The order of the S and P 1s 3ℓ levels of charges −1, −1, +3/2 with masses 1, 1, ∞ in a plane

Particles 1, 2 and 3 have charges −1, −1, +3/2 and masses 1, 1, ∞, and move in a continuous plane, with 1/r potentials. The first two are identical, with spin ½. With ħ = 1,
H = p₁²/2 + p₂²/2 − 1.5/r₁ − 1.5/r₂ + 1/r₁₂,
where r₁ and r₂ are measured from particle 3.
Without the repulsion, the second ³S, the third ¹S, the second ³P and the second ¹P levels coincide, in the shell 1s 3ℓ. Here S means angular momentum 0 with even parity under reflection, and P angular momentum 1. The superscripts 1 and 3 mean symmetry and antisymmetry in the positions of 1 and 2. In all these sectors the continuum starts at E∞ = −4.5, the 1s energy of the pair (1, 3). Prove in which order the levels lie, by enclosing their binding energies B = E∞ − E.

Bounds and intervals are rounded outwards (lower ends down, upper ends up). So are the percentages, which come from the printed intervals.

First-order perturbation theory, which proves no order, starts from B = 0.1800 and raises the energies by these amounts:
level | direct repulsion | exchange | B
³S | 0.2225 | −0.0130 | −0.0295
¹S | 0.2225 | 0.0130 | −0.0555
³P | 0.2446 | −0.0109 | −0.0537
¹P | 0.2446 | 0.0109 | −0.0755
It suggests the energy order ³S < ³P < ¹S < ¹P.

A proof needs an upper bound on one level to fall below a lower bound on another. Bazley's projection replaces 1/r₁₂ by the inverse of the matrix of r₁₂ on j hydrogenic states, which by Cauchy–Schwarz lowers every level. It bounds B for each level and for the next one of its sector:
level | j | B ≤ | next level's B ≤ | exponents of r₁, r₂ in its trial function
³S | 7 | 0.0271 | 0.0156 | (3, 0.34) (3, 1) (3.5, 3.5)
¹S | 9 | 0.0260 | 0.0125 | (3, 0.2) (3, 0.77) (3.5, 3.5)
³P | 7 | 0.0211 | 0.0156 | (3, 0.26) (3, 0.88) (3.5, 3.5)
¹P | 7 | 0.0206 | 0.0156 | (3, 0.26) (3, 0.88) (3.5, 3.5)

With ρ the bound on the next level, Temple's inequality E ≥ ⟨H⟩ − σ²/(ρ − ⟨H⟩) turns a function of small variance σ² into a lower bound, and Lehmann's method picks the best one. Rayleigh–Ritz gives the upper bound. The functions are those exponentials times angular factors and polynomials of degree up to Ω in r₁, r₂, r₁₂, with exact cusps. Some exponents were tuned beforehand with dozens of terms, which the times leave out. Brackets give the best interval for B so far, Bazley's bound included. A level is refined, up to Ω = 11 or 380 terms, only while its interval overlaps another's, and otherwise keeps its last one.
Ω = 3 (up to 16 terms, 0.2 s): ³S [0.0235, 0.0271], ¹S [0, 0.026], ³P [0.0195, 0.0211], ¹P [0.0190, 0.0206]. In energy, this puts ³S below ³P and ¹P.
Ω = 4 (up to 42 terms, 0.9 s): ³S [0.0256, 0.0271], ¹S [0.0225, 0.0260], ³P [0.02008, 0.02108], ¹P [0.0194, 0.0206]. In energy, this puts ¹S below ³P and ¹P.
Ω = 5 (up to 90 terms, 10 s): ³S [0.0257, 0.0271], ¹S [0.0228, 0.0260], ³P [0.02011, 0.02108], ¹P [0.0195, 0.0206]. Nothing new is decided.
Ω = 6 (up to 164 terms, 20 s): ³S [0.025791, 0.025834], ¹S [0.0229, 0.0252], ³P [0.02011, 0.02029], ¹P [0.01951, 0.01972]. In energy, this puts ³S below ¹S; ³P below ¹P.

So the energies obey ³S < ¹S < ³P < ¹P. Between neighbours whose order is proved, B falls by 2.2 to 12% from ³S to ¹S, 11 to 21% from ¹S to ³P and 1.9 to 3.9% from ³P to ¹P. First order misplaces ³P below ¹S.